Testing a bound from the variance for a sextic single well

(a) A particle on the line has H = −d²/dx² + V with V = 2x⁶ − x⁴/20 − 4x (ħ²/2m = 1). E₀ is its lowest energy. The state ψ = φ = e^(−3x²/2) has mean energy η and variance σ². Let C = η − σ²/6, which is Temple's formula with the gap above φ in the harmonic problem whose lowest state is φ. Prove or refute the claim E₀ ≥ C.
(b) As in (a), with V = 2x⁶ − x⁴/5 − 4x.

Bounds are rounded outwards (lower ones down, upper ones up), energy variances are rounded up, and in the proof C is rounded towards E₀. Percentages come from the rounded numbers as printed.

(a) For ψ = φ = e^(−3x²/2), (H − 2)ψ = (2x⁶ − x⁴/20 − 9x² − 4x + 1)φ. Averaging over the normalized φ², x is Gaussian with mean 0 and variance 1/6, so ⟨x⟩ = 0, ⟨x²⟩ = 1/6, ⟨x³⟩ = 0, ⟨x⁴⟩ = 1/12, ⟨x⁵⟩ = 0, ⟨x⁶⟩ = 5/72, ⟨x⁷⟩ = 0, ⟨x⁸⟩ = 35/432, ⟨x¹⁰⟩ = 35/288 and ⟨x¹²⟩ = 385/1728. Then
  (ψ, (H − 2)ψ) = ⟨2x⁶ − x⁴/20 − 9x² − 4x + 1⟩ = 5/36 − 1/240 − 3/2 + 1 = −263/720
  ‖(H − 2)ψ‖² = ⟨4x¹² − x¹⁰/5 − 14399x⁸/400 − 16x⁷ + 49x⁶/10 + 2x⁵/5 + 809x⁴/10 + 72x³ − 2x² − 8x + 1⟩ = 385/432 − 7/288 − 100793/34560 + 49/144 + 809/120 − 1/3 + 1 = 65653/11520
so η = 2 − 263/720 = 1177/720 and σ² = 65653/11520 − (263/720)² < 5.57. Exactly, σ² = 90163/16200, so C = 1177/720 − (90163/16200)/6 = 17183/24300 > 0.70. Temple's inequality would need a proof that the rest of the spectrum lies above 1177/720 + 6 = 5497/720.

Take ψ = φ = e^(−3(x − 1/2)²/2), so that ψ′/φ = 3/2 − 3x. Averaging over the normalized φ², x is Gaussian with mean 1/2 and variance 1/6, so ⟨x⟩ = 1/2, ⟨x²⟩ = 5/12, ⟨x⁴⟩ = 19/48 and ⟨x⁶⟩ = 319/576. Then
  kinetic = ⟨9x² − 9x + 9/4⟩ = 15/4 − 9/2 + 9/4 = 3/2
  potential = ⟨2x⁶ − x⁴/20 − 4x⟩ = 319/288 − 19/960 − 2 = −2627/2880
and E₀ ≤ 3/2 − 2627/2880 = 1693/2880 < 0.59. That is less than C, so the claim is false.

A valid lower bound. For real W(x), integrating ‖ψ′ + Wψ‖² by parts gives H = A†A + U, with A = d/dx + W and U = V + W′ − W². As A†A ≥ 0, E₀ ≥ inf U, and a number lies under U if the difference can be written with no negative term. With W = kx³ + bx + a, U = (2 − k²)x⁶ − (2bk + 1/20)x⁴ − 2akx³ + (3k − b²)x² − (2ab + 4)x + b − a², and inf U is largest near a = −0.781, b = 1.18 and k = 1.03. For W = x³ + 6x/5 − 4/5,
  W′ = 3x² + 6/5 and W² = x⁶ + 12x⁴/5 − 8x³/5 + 36x²/25 − 48x/25 + 16/25
  U = x⁶ − 49x⁴/20 + 8x³/5 + 39x²/25 − 52x/25 + 14/25
  U + 14/243 = (x − 2/3)²[(x² + 2x/3 − 9/10)² + (43/180)(x + 194/129)² + 91/4644] + (2/45)(x − 4/9)² ≥ 0
so E₀ ≥ −14/243 > −0.06.

So −0.06 ≤ E₀ ≤ 0.59, a gap of 21% of the zero-point energy (3.06). Numerically (uncertified) E₀ ≈ 0.363. On the same scale the lower bound misses it by 14%, and the upper by 7.4%. C ≈ 0.707 lies above the numerical E₀ by 11% of that scale. The next level is near 5.14, against η ≈ 1.63.

(b) For ψ = φ = e^(−3x²/2), (H − 2)ψ = (2x⁶ − x⁴/5 − 9x² − 4x + 1)φ. Averaging over the normalized φ², x is Gaussian with mean 0 and variance 1/6, so ⟨x⟩ = 0, ⟨x²⟩ = 1/6, ⟨x³⟩ = 0, ⟨x⁴⟩ = 1/12, ⟨x⁵⟩ = 0, ⟨x⁶⟩ = 5/72, ⟨x⁷⟩ = 0, ⟨x⁸⟩ = 35/432, ⟨x¹⁰⟩ = 35/288 and ⟨x¹²⟩ = 385/1728. Then
  (ψ, (H − 2)ψ) = ⟨2x⁶ − x⁴/5 − 9x² − 4x + 1⟩ = 5/36 − 1/60 − 3/2 + 1 = −17/45
  ‖(H − 2)ψ‖² = ⟨4x¹² − 4x¹⁰/5 − 899x⁸/25 − 16x⁷ + 38x⁶/5 + 8x⁵/5 + 403x⁴/5 + 72x³ − 2x² − 8x + 1⟩ = 385/432 − 7/72 − 6293/2160 + 19/36 + 403/60 − 1/3 + 1 = 139/24
so η = 2 − 17/45 = 73/45 and σ² = 139/24 − (17/45)² < 5.65. Exactly, σ² = 91513/16200, so C = 73/45 − (91513/16200)/6 = 66167/97200 > 0.68. Temple's inequality would need a proof that the rest of the spectrum lies above 73/45 + 6 = 343/45.

Take ψ = φ = e^(−3(x − 1/2)²/2), so that ψ′/φ = 3/2 − 3x. Averaging over the normalized φ², x is Gaussian with mean 1/2 and variance 1/6, so ⟨x⟩ = 1/2, ⟨x²⟩ = 5/12, ⟨x⁴⟩ = 19/48 and ⟨x⁶⟩ = 319/576. Then
  kinetic = ⟨9x² − 9x + 9/4⟩ = 15/4 − 9/2 + 9/4 = 3/2
  potential = ⟨2x⁶ − x⁴/5 − 4x⟩ = 319/288 − 19/240 − 2 = −1399/1440
and E₀ ≤ 3/2 − 1399/1440 = 761/1440 < 0.53. That is less than C, so the claim is false.

A valid lower bound. With W = bx² + a, U = 2x⁶ − (b² + 1/5)x⁴ − 2abx² + (2b − 4)x − a², and inf U is largest near a = −0.529 and b = 1.89. For W = 2x² − 3/5,
  W′ = 4x and W² = 4x⁴ − 12x²/5 + 9/25
  U = 2x⁶ − 21x⁴/5 + 12x²/5 − 9/25
  U + 9/25 = 2x⁶ − 21x⁴/5 + 12x²/5 = 2x²(x² − 21/20)² + 39x²/200 ≥ 0
so E₀ ≥ −9/25 = −0.36.

So −0.36 ≤ E₀ ≤ 0.53, a gap of 29% of the zero-point energy (3.07). Numerically (uncertified) E₀ ≈ 0.311. On the same scale the lower bound misses it by 22%, and the upper by 7.1%. C ≈ 0.681 lies above the numerical E₀ by 12% of that scale. The next level is near 5.06, against η ≈ 1.62.